Proving the ground-state spin of an octahedral d⁵ complex as the hopping varies

The cluster has seven orbitals and nine electrons, with model parameters in eV:
- ion A: orbitals xz, yz, xy, z² and x²−y² at ε = −13.2, with z² and x²−y² raised by 1.5; U = 4, J = 0.6
- ligand L: orbitals z² and x²−y² at ε = 0; no interaction
Each atom has Σ εᵢnᵢ + U Σ nᵢ↑nᵢ↓, plus Kanamori's (U − 5J/2)nᵢnⱼ − 2J Sᵢ·Sⱼ + J(c†ᵢ↑c†ᵢ↓cⱼ↓cⱼ↑ + h.c.) for each pair of its orbitals. The hopping −t Σσ (c†ᵢσ cⱼσ + h.c.) has t = 1.7 for A(z²)–L(z²) and A(x²−y²)–L(x²−y²). Ligand orbitals are named after the d orbitals whose symmetry they share.

Let H(λ) be this Hamiltonian with every hopping multiplied by λ. E(S) is the finite model's lowest energy with nine electrons and total spin S. Which spin is lowest at each point of 0.6 ≤ λ ≤ 1.2?

Lower bounds are rounded down, intervals where the spin is proved are rounded inwards, and those that contain a crossing outwards. Percentages come from the printed intervals.

Values on a grid prove nothing in between, but each E is a minimum of functions linear in λ, and so is concave. It therefore lies above the chord through any two lower bounds, between their points, and below the straight line ⟨H(λ)⟩ of any one trial state, whose slope is that state's hopping energy per unit λ. The lower bounds below come from verified Cholesky factorizations (the numbers of multiplets are 490 for S = 1/2 and 21 for S = 5/2; 0.4 s in all), and the lines from the lowest state at each point, rounded upwards.

λ | E(1/2) ≥ | line above E(1/2) | E(5/2) ≥ | line above E(5/2) | other spins ≥
0.6 | −40.3997 | −37.5787 − 4.7014λ | −41.5434 | −40.5413 − 1.6699λ | −40.6108
0.9763 | −42.2914 | −37.1186 − 5.2982λ | −42.2914 | −40.0903 − 2.2544λ | −41.9731
0.98 | −42.3110 | −37.1143 − 5.3026λ | −42.2998 | −40.086 − 2.2588λ | −41.9874
1.2 | −43.5042 | −36.8628 − 5.5343λ | −42.8224 | −39.8445 − 2.4814λ | −42.8624

The lines above E(1/2) from λ = 0.98 and 1.2 meet at λ ≈ 1.085455, at a height of −42.8700. The nearest rival chord, under E(5/2), is at −42.5503 there and clears both ends too, so S = 1/2 on that whole interval. Between λ = 1.2 and 0.98, the chord under E(5/2) minus the line −36.8628 − 5.5343λ above E(1/2) goes from 0.68156 to −0.013386, which gives S = 1/2 from 1.2 down to 0.985. The points were chosen one at a time, each near the middle of a long stretch that was still open. Using every interval's chords and the lines from its two ends, they decide this much:

point added | proved | share of the range left open
0.6 and 1.2 | S = 5/2 on (0.6, 0.946); S = 1/2 on (1, 1.2) | 9.0%
0.98 | S = 5/2 on (0.6, 0.9758); S = 1/2 on (0.9767, 1.2) | 0.15%
0.9763 | S = 5/2 on (0.6, 0.97625); S = 1/2 on (0.97636, 1.2) | 0.018%

The sextet and the doublet cross somewhere in 0.97625 ≤ λ ≤ 0.97636. At λ = 0.9763 their lines' slopes are −2.2544 and −5.2982, so raising λ favours the doublet.